Frustrating spins 1/2 on a 10-site fragment of the face-centred cubic lattice

All 10 sites have spin s = 1/2. H = Σ J Sᵢ·Sⱼ over 15 bonds:
J = 1 on 1–2, 2–7, 3–5, 4–6, 5–7, 5–8, 5–9, 6–7, 6–9, 6–10
J = x on 2–5, 2–6, 3–8, 4–10, 7–9
As x rises from 0, bound the first point x* at which the ground state's total spin changes.

Bounds are rounded outwards (lower ones down, upper ones up), and the intercepts and slopes of the states' lines are rounded up. Percentages come from the printed bounds.

Write H = A + xB. For x ≤ 0, Lieb–Mattis applies to the sublattices {1,3,4,7,8,9,10} and {2,5,6}, of spins 7×1/2 = 7/2 and 3×1/2 = 3/2, so S = 2. Let E be the lowest energy with S = 2, and F that of the other 5 sectors. Certified diagonalization (<0.1 s) gives, at x = 0:
S | multiplets | energy ≥ | slope ⟨B⟩ ≤
0 | 42 | −3.233 | 0.935
1 | 90 | −3.600 | 0.938
2 | 75 | −3.860 | 0.964
3 | 35 | −2.544 | 0.700
4 | 9 | −0.380 | 1.050
5 | 1 | 2.499 | 1.251

Split B into solvable pieces, with S(…) summing spins:
  S₂·S(5,6) ≥ −(1/2)×(1 + 1) = −1
  S₃·S₈ ≥ −(1/2)×(1/2 + 1) = −0.75; likewise S₄·S₁₀
  S₇·S₉ ≥ −(1/2)×(1/2 + 1) = −0.75
So B ≥ −1 − 2×0.75 − 0.75 = −3.25. By Weyl, F ≥ −3.6 − 3.25x while E's state at x = 0 gives E ≤ −3.859 + 0.964x, so x* ≥ 0.259/4.214 ≥ 0.0614.

E and F are concave, so they lie above their chords and below their states' lines ⟨A⟩ + x⟨B⟩. The spin holds while one of E's lines is under F's chords, and has changed once one of F's lines is under E's chords. A coarse scan first finds the spin changed at x = 1, so start there.
x = 1: E ≥ −3.152 with line −3.472 + 0.322x, and F ≥ −4.117 (S = 0) with line −2.51 − 1.605x.
  −3.859 + 0.964x minus F's chord is −0.259 at 0 and 1.222 at 1, so x* ≥ 1×0.259/1.481 ≥ 0.17.
  −2.51 − 1.605x minus E's chord is 1.35 at 0 and −0.963 at 1, so x* ≤ 1×1.35/2.313 ≤ 0.59.
x = 0.5: E ≥ −3.429 with line −3.797 + 0.739x, and F ≥ −3.408 (S = 0) with line −2.786 − 1.241x.
  [0, 0.5] is safe: at worst, at 0.5, −3.427 < −3.408.
  −3.797 + 0.739x minus F's chord is −0.0195 at 0.5 and 1.059 at 1, so x* ≥ 0.5 + 0.5×0.0195/1.0785 ≥ 0.5090.
  −2.786 − 1.241x minus E's chord is 0.0225 at 0.5 and −0.875 at 1, so x* ≤ 0.5 + 0.5×0.0225/0.8975 ≤ 0.5126.
x = 0.515: E ≥ −3.4173 with line −3.7928 + 0.7295x, and F ≥ −3.4258 (S = 0) with line −2.7814 − 1.251x.
  −3.7928 + 0.7295x minus F's chord is −0.02005 at 0.5 and 0.0086925 at 0.515, so x* ≥ 0.5 + 0.015×0.02005/0.0287425 ≥ 0.5104.
  −2.7814 − 1.251x minus E's chord is 0.0221 at 0.5 and −0.008365 at 0.515, so x* ≤ 0.5 + 0.015×0.0221/0.030465 ≤ 0.5109.

So 0.5104 ≤ x* ≤ 0.5109. The width is 0.098% of the lower end, and Weyl's bound reached 12% of that end. To first order in x, S = 3 would cross at (−2.544 + 3.86)/(0.964 − 0.7) ≈ 4.98. Classical spins start to cant near 0.310. Further diagonalization finds a ground state with S = 0 at x = 0.512 and 1; S = 1 at x = 1.5, 2, 3, 5 and 10.